Exactly solvable pieces for the spin-1 Heisenberg model on the ruby lattice with centred triangles, J = (1, 1/3, 1/2)

Spins 1 sit on the infinite ruby lattice with centred triangles. Its 2D cell has eight sites (A1 to A6, B1, B2), and A6(0,1) is A6 shifted by (0,1) cells. Each cell's 18 bonds form three symmetry classes:
class 1, J₁ = 1: A1–A2, A1–A5, A2–A5, A3–A4, A3–A6, A4–A6 (making triangles)
class 2, J₂ = 1/3: A1–A3, A1–A6(0,1), A2–A3(1,0), A2–A4(0,1), A4–A5, A5–A6(1,0) (making hexagons)
class 3, J₃ = 1/2: A1–B2, A2–B2, A3–B1, A4–B1, A5–B2, A6–B1 (spokes, making three-arm stars)
H = Σ J Sᵢ·Sⱼ counts each bond once, with ħ = 1. Bound the ground-state energy per site, e.

Decimal bounds are rounded outwards (lower ones down, upper ones up). Gaps and percentages come from the printed numbers.

Let cₖ be the mean of ⟨S·S⟩ over class k. The classes have 3/4, 3/4 and 3/4 bonds per site, so e = (3/4)c₁ + (1/4)c₂ + (3/8)c₃. An operator inequality on a small piece, averaged over its symmetry copies, constrains c₁, c₂ and c₃ in any state. Minimizing e under such constraints gives a lower bound. A piece's sites are numbered as listed, and a sum of spins shares its letter with its quantum number.

Single bonds allow −2 ≤ c₁, c₂, c₃ ≤ 1, so e ≥ −11/4, with the optimum c = (−2, −2, −2).

Stars.
(a) On the three-arm star {A1, A2, A5, B2}, K = S₂+S₃+S₄ and T = S₁+K give S₁·K = (1/2)T(T+1) − (1/2)K(K+1) − 1, with minimum −4 at (K, T) = (3, 2) (next −3 at (2, 1), then −2 at (1, 0)). Its bonds 1–2, 1–3 (class 1) and 1–4 (class 3) give 2c₁ + c₃ ≥ −4, which the last optimum's −6 violates.
(b) On the four-arm star {A1, A2, A3, A5, B2}, K = S₂+S₃+S₄+S₅ and T = S₁+K give S₁·K = (1/2)T(T+1) − (1/2)K(K+1) − 1, with minimum −5 at (K, T) = (4, 3) (next −4 at (3, 2), then −3 at (2, 1)). Its bonds 1–2, 1–4 (class 1), 1–3 (class 2) and 1–5 (class 3) give 2c₁ + c₂ + c₃ ≥ −5, which the last optimum's −8 violates.
By (a) and (b), e = (1/8)(2c₁ + c₃) + (1/4)(2c₁ + c₂ + c₃) ≥ −1/2 − 5/4 = −7/4, now at c = (−3/2, −1, −1).

Simplices.
(c) On the triangle {A1, A2, A5}, T = S₁+S₂+S₃ gives S₁·S₂ + S₁·S₃ + S₂·S₃ = (1/2)T(T+1) − 3, with minimum −3 at T = 0 (next −2 at 1, then 0 at 2). Its three bonds of class 1 give 3c₁ ≥ −3, which the last optimum's −9/2 violates.
(d) On the tetrahedron {A1, A2, A5, B2}, T = S₁+S₂+S₃+S₄ gives S₁·S₂ + S₁·S₃ + S₁·S₄ + S₂·S₃ + S₂·S₄ + S₃·S₄ = (1/2)T(T+1) − 4, with minimum −4 at T = 0 (next −3 at 1, then −1 at 2). Its bonds 1–2, 1–3, 2–3 (class 1) and 1–4, 2–4, 3–4 (class 3) give 3c₁ + 3c₃ ≥ −4, which the last optimum's −15/2 violates.
The new optimum also rests on a piece of an earlier kind.
(e) On the two-arm star {A1, A3, A6(0,1)}, K = S₂+S₃ and T = S₁+K give S₁·K = (1/2)T(T+1) − (1/2)K(K+1) − 1, with minimum −3 at (K, T) = (2, 1) (next −2 at (1, 0), then −1 at (1, 1) and (2, 2)). Its two bonds of class 2 give 2c₂ ≥ −3, which the last optimum's −2 satisfies.
By (e), (c) and (d), e = (1/8)(2c₂) + (1/8)(3c₁) + (1/8)(3c₁ + 3c₃) ≥ −3/8 − 3/8 − 1/2 = −5/4, now at c = (−1, −3/2, −1/3).

Complete multipartite pieces gain nothing, as c = (−1, −3/2, −1/3) still satisfies both inequalities kept for these pieces: 2c₁ + 2c₃ ≥ −6, from equal weights on the square {A1, A2, A5, B2} (opposite corners first); and 2c₁ + 2c₂ ≥ −6, from equal weights on the square {A1, A4, A3, A5} (opposite corners first).

Pieces with weighted inner bonds.
(f) On the tetrahedron {B1, A3, A4, A6}, K = S₂+S₃+S₄ and T = S₁+K give S₁·K + 2(S₂·S₃ + S₂·S₄ + S₃·S₄) = (1/2)T(T+1) + (1/2)K(K+1) − 7, with minimum −6 at (K, T) = (0, 1) and (1, 0) (next −5 at (1, 1), then −3 at (1, 2) and (2, 1)). Its bonds 2–3, 2–4, 3–4 (class 1) and 1–2, 1–3, 1–4 (class 3), counted with their weights, give 6c₁ + 3c₃ ≥ −6, which the last optimum's −7 violates.
(g) On the 5-site piece {A1, A3, A6(0,1), A2, A5}, K = S₄+S₅, L = S₂+S₃+K and T = S₁+L give 2S₁·L + S₄·S₅ = T(T+1) − L(L+1) + (1/2)K(K+1) − 4, with minimum −9 at (K, L, T) = (1, 3, 2) and (2, 4, 3) (next −8 at (0, 2, 1)). Its bonds 1–4, 1–5, 4–5 (class 1) and 1–2, 1–3 (class 2), counted with their weights, give 5c₁ + 4c₂ ≥ −9, which the last optimum's −11 violates.
(h) On the 6-site piece {A1, A3, A6(0,1), A2, A5, B2}, K = S₄+S₅+S₆, L = S₂+S₃+K and T = S₁+L give 2S₁·L + S₄·S₅ + S₄·S₆ + S₅·S₆ = T(T+1) − L(L+1) + (1/2)K(K+1) − 5, with minimum −10 at (K, L, T) = (1, 3, 2) and (2, 4, 3) (next −9 at (0, 2, 1) and (3, 5, 4)). Its bonds 1–4, 1–5, 4–5 (class 1), 1–2, 1–3 (class 2) and 1–6, 4–6, 5–6 (class 3), counted with their weights, give 5c₁ + 4c₂ + 4c₃ ≥ −10, which the last optimum's −37/3 violates.
By (f), (g) and (h), e = (7/96)(6c₁ + 3c₃) + (3/128)(5c₁ + 4c₂) + (5/128)(5c₁ + 4c₂ + 4c₃) ≥ −7/16 − 27/128 − 25/64 = −133/128, now at c = (−7/8, −37/32, −1/4).

Trial states give upper bounds.
Point the spins in a plane, with A1 at 0°, A2 at 90°, A3 at 180°, A4 at 60°, A5 at 240°, A6 at 330°, B1 at 225°, B2 at 195°, and turn them by 90° and 210° per cell along the two axes. Then c₁ = (1/3)cos 90° + (1/3)cos 120° + (1/3)cos 150°, c₂ = cos 180° and c₃ = (1/3)cos 45° + (1/3)cos 105° + (1/3)cos 165°, so e ≤ −0.6562.
Put A3, A5, B1 and B2 down and A1, A2, A4 and A6 up, reversing with each step along the second axis. Then 4 of 6, 6 of 6 and 4 of 6 bonds are antiparallel, so c = (−1/3, −1, −1/3) and e ≤ −5/8 = −0.625.
On each antiparallel bond, with i up and j down, now apply exp(−2iθ SˣᵢSʸⱼ), and write s = sin θ, u = cos θ. These gates commute, and a partner of spin S shortens a site's mean spin by u^(2S). Summing 2S over a site's partners gives m = 8 (A1, A2, A3, A4, A5, A6) and 4 (B1, B2). With g = uᵐ⁻¹, a gated bond's ⟨S·S⟩ is multiplied by gᵢgⱼ + s(gᵢ + gⱼ), and any other's by u^(2S) for each partner that its ends don't share:
  c₁ = (1/3)u⁸ − (2/3)u¹⁴ − (4/3)su⁷
  c₂ = −u¹⁴ − 2su⁷
  c₃ = (1/3)u⁴ − (2/3)u¹⁰ − (2/3)su³ − (2/3)su⁷
At s = 0.17, c ≈ (−0.4511, −1.1213, −0.4721) and e ≤ −0.7956.
Or isolate the bonds {A1, A2} and {A3, A4} and the bonds {A5, B2} and {A6, B1}, repeated in every cell. Rotation-averaged ground states make all other bonds vanish. So e ≤ (−2 × 2 − 2 × 1)/8 = −3/4 = −0.75.

Each row keeps the pieces above it, except in the last column. Gaps run from the exact fractions above to the −0.7956 of the gated state, relative to its magnitude.
pieces added | inequalities kept for these pieces (the strongest for each left side) | e ≥ | gap | e ≥ from these and single bonds
single bonds | 6 | −2.7500 | 246% | −2.7500
stars | 14 | −1.7500 | 120% | −1.7500
simplices | 3 | −1.2500 | 57% | −1.3750
complete multipartite pieces | 2 | −1.2500 | 57% | −2.1250
pieces with weighted inner bonds | 79 | −1.0391 | 31% | −1.0391
The last column also rests on:
  for simplices, e = (1/4)c₂ + (1/8)(3c₁) + (1/8)(3c₁ + 3c₃) ≥ −1/2 − 3/8 − 1/2 = −11/8
  for complete multipartite pieces, e = (1/8)c₁ + (3/16)(2c₁ + 2c₃) + (1/8)(2c₁ + 2c₂) ≥ −1/4 − 9/8 − 3/4 = −17/8
Of the inequalities kept in all rows together, 88 aren't printed above, as no bound in the table needs them.

So −1.0391 ≤ e ≤ −0.7956. The gated state leaves slack 1.8771 in (f), 2.2593 in (g) and 1.3709 in (h). Multiplied by 7/96, 3/128 and 5/128, that is 56%, 22% and 22% of the gap of 0.2435. With e ≤ −0.7956, single bonds and the lettered inequalities force −1.000 ≤ c₁ ≤ −0.012; −1.500 ≤ c₂ ≤ −0.182; −1.321 ≤ c₃ ≤ 0.546.

Varying J₃ alone also uses:
  3c₁ + 6c₃ ≥ −6, from weights 2 (1–2, 1–3, 1–4) and 1 (2–3, 2–4, 3–4) on the tetrahedron {B1, A3, A4, A6}
The bound is then a broken line:
J₃ | optimal c | e ≥
0 to 7/24 | (−1, −1, 0) | −1
7/24 to 5/8 | (−7/8, −37/32, −1/4) | −121/128 − (3/16)J₃
5/8 to 3/2 | (−2/3, −1, −2/3) | −3/4 − (1/2)J₃
3/2 to 2 | (0, −3/2, −1) | −3/8 − (3/4)J₃